Bottom of the lowest band, from local energies, in an orthorhombic lattice with space group Pca2₁

A particle in the infinite continuum has H = −∇² + V, where

V = 2.5 C₁ + 2 C₂ + 4 C₃ − 1.5 C₄
C₁ = cos y
C₂ = sin x sin y
C₃ = cos x sin y sin z
C₄ = sin 2x cos z

The coordinates are the phases bᵢ·r of the cell's reciprocal basis, so ∇² = ∂x² + 1.5∂y² + 2∂z², with energies in units of ħ²b₁²/2m. Reciprocal vectors G = (h, j, l) have integer entries, and |G|² = h² + 1.5j² + 2l². Bound the least energy E₀, which is measured from V's mean.

Bounds are rounded outwards (lower ones down, upper ones up). Percentages come from the printed numbers.

Term by term V ≥ −(2.5×1 + 2×1 + 4×1 + 1.5×1) = −10, and subdividing the cell proves V ≥ v = −5.42. To improve on E₀ ≥ −5.42, write H = (∇ + ∇S)†·(∇ + ∇S) + ε, with S real and periodic. Here ε = V + ∇²S − |∇S|² is the local energy of exp(−S). The first term is nonnegative and annihilates exp(−S), so min ε ≤ E₀ ≤ max ε (Barta).

Build S from C₁, C₂, C₃ and C₄. Each symmetrized wave C below has −∇²C = tC, so its coefficient in ∇Cᵢ·∇Cⱼ is that in CᵢCⱼ times (tᵢ + tⱼ − t)/2.

wave | t | size at most
C₁ | 1.5 | 1
C₂ | 2.5 | 1
C₃ | 4.5 | 1
C₄ | 6 | 1
C₅ = cos 2x | 4 | 1
C₆ = cos x sin y cos z | 4.5 | 1
C₇ = sin 2x sin z | 6 | 1
C₈ = cos 2y | 6 | 1
C₉ = sin x sin 2y | 7 | 1
C₁₀ = sin 2x cos y cos z | 7.5 | 1
C₁₁ = cos 2z | 8 | 1
C₁₂ = cos x sin 2y sin z | 9 | 1
C₁₃ = cos 2x cos 2y | 10 | 1
C₁₄ = sin x sin y sin 2z | 10.5 | 1
C₁₅ = sin 2x cos 2y sin z | 12 | 1
C₁₆ = cos 2x cos 2z | 12 | 1
C₁₇ = cos 3x sin y cos z | 12.5 | 1
C₁₈ = cos 2y cos 2z | 14 | 1
C₁₉ = cos 4x | 16 | 1
C₂₀ = cos 2x cos 2y cos 2z | 18 | 1
C₂₁ = sin 3x sin y sin 2z | 18.5 | 1
C₂₂ = cos 4x cos 2z | 24 | 1

C₁² = 1/2 + (1/2) C₈, so |∇C₁|² = 3/4 − (3/4) C₈
C₁C₂ = (1/2) C₉, so ∇C₁·∇C₂ = −(3/4) C₉
C₁C₃ = (1/2) C₁₂, so ∇C₁·∇C₃ = −(3/4) C₁₂
C₁C₄ = C₁₀, so ∇C₁·∇C₄ = 0
C₂² = 1/4 − (1/4) C₅ − (1/4) C₈ + (1/4) C₁₃, so |∇C₂|² = 5/8 − (1/8) C₅ + (1/8) C₈ − (5/8) C₁₃
C₂C₃ = (1/4) C₇ − (1/4) C₁₅, so ∇C₂·∇C₃ = (1/8) C₇ + (5/8) C₁₅
C₂C₄ = (1/2) C₆ − (1/2) C₁₇, so ∇C₂·∇C₄ = C₆ + C₁₇
C₃² = 1/8 + (1/8) C₅ − (1/8) C₈ − (1/8) C₁₁ − (1/8) C₁₃ − (1/8) C₁₆ + (1/8) C₁₈ + (1/8) C₂₀, so |∇C₃|² = 9/16 + (5/16) C₅ − (3/16) C₈ − (1/16) C₁₁ + (1/16) C₁₃ + (3/16) C₁₆ − (5/16) C₁₈ − (9/16) C₂₀
C₃C₄ = (1/4) C₁₄ + (1/4) C₂₁, so ∇C₃·∇C₄ = −C₂₁
C₄² = 1/4 + (1/4) C₁₁ − (1/4) C₁₉ − (1/4) C₂₂, so |∇C₄|² = 3/2 + (1/2) C₁₁ + (1/2) C₁₉ + (3/2) C₂₂

For S = s₁C₁ + s₂C₂ + s₃C₃ + s₄C₄, ε has mean −0.75 s₁² − 0.625 s₂² − 0.5625 s₃² − 1.5 s₄², and its terms include C₁ times 2.5 − 1.5 s₁, C₂ times 2 − 2.5 s₂, C₃ times 4 − 4.5 s₃ and C₄ times −1.5 − 6 s₄.

The coefficients 5/3, 0.8, 8/9 and −0.25 would make ∇²S cancel V. Tuned for a term-by-term estimate, S = 0.26 C₂ + 0.82 C₃ − 0.25 C₄ gives
ε = −0.514225 + 2.5 C₁ + 1.35 C₂ + 0.31 C₃ − 0.201675 C₅ + 0.13 C₆ − 0.0533 C₇ + 0.117625 C₈ + 0.010775 C₁₁ + 0.000225 C₁₃ − 0.2665 C₁₅ − 0.126075 C₁₆ + 0.13 C₁₇ + 0.210125 C₁₈ − 0.03125 C₁₉ + 0.378225 C₂₀ − 0.41 C₂₁ − 0.09375 C₂₂.
The waves add up to at most 6.320 in size, so E₀ ≥ −6.84, which is no better than v.

Tuned for the true minimum, S = 0.59 C₁ + 0.35 C₂ + 0.6 C₃ − 0.21 C₄ gives
ε = −0.6062875 + 1.615 C₁ + 1.125 C₂ + 1.3 C₃ − 0.24 C₄ − 0.0971875 C₅ + 0.147 C₆ − 0.0525 C₇ + 0.3132625 C₈ + 0.30975 C₉ + 0.00045 C₁₁ + 0.531 C₁₂ + 0.0540625 C₁₃ − 0.2625 C₁₅ − 0.0675 C₁₆ + 0.147 C₁₇ + 0.1125 C₁₈ − 0.02205 C₁₉ + 0.2025 C₂₀ − 0.252 C₂₁ − 0.06615 C₂₂.
Subdivision proves −2.50 ≤ ε ≤ 2.4 everywhere.

Since min ε is concave in S, it can be maximized numerically, and then proved by subdivision. The listed waves join S in order of their terms' sizes in the last ε above. The shortfall is measured from the upper end of −1.8111 ≤ E₀ ≤ −1.8110, which Ritz's method and a Schur complement give in 436 fully symmetric functions (the ground state is positive, so it has that symmetry).

waves in S | rounded coefficients of C₁, C₂, C₃, C₄ | E₀ ≥ | relative shortfall | time
C₁, C₂, C₃ and C₄ | 0.59, 0.34, 0.60, −0.22 | −2.49 | 37% | 0.2 s
+ C₈, C₁₂ | 0.75, 0.35, 0.62, −0.21 | −2.44 | 35% | 0.4 s
+ C₉, C₁₅, C₂₁ | 0.78, 0.42, 0.65, −0.21 | −2.33 | 29% | 1.5 s
+ C₅, C₆, C₁₇, C₁₈, C₂₀ | 0.86, 0.52, 0.74, −0.23 | −2.11 | 17% | 5.7 s
+ C₇, C₁₀, C₁₁, C₁₃, C₁₄, C₁₆, C₁₉, C₂₂ | 0.86, 0.53, 0.73, −0.23 | −1.95 | 7.7% | 0.7 s
+ 22 more from the previous row's ε | 0.95, 0.59, 0.76, −0.23 | −1.890 | 4.4% | 1.4 s

The dual of the first row minimizes the energy over densities subject only to the uncertainty relation ⟨−∇²⟩ ≥ (9/16) ⟨C₁⟩²/⟨3/4 − (3/4) C₈⟩ and those for other mixtures of C₁, C₂, C₃ and C₄. These means are uncertified:

mean of | relaxed density | ground state
C₁ | −0.53 | −0.61
C₂ | −0.29 | −0.21
C₃ | −0.27 | −0.14
C₄ | 0.27 | 0.12
−∇² | 0.90 | 0.89

Second-order perturbation theory gives −2.5²×(1/2)/1.5 − 2²×(1/4)/2.5 − 4²×(1/8)/4.5 − 1.5²×(1/4)/6 ≈ −3.022, which is provably too low, by about 67% of |E₀|.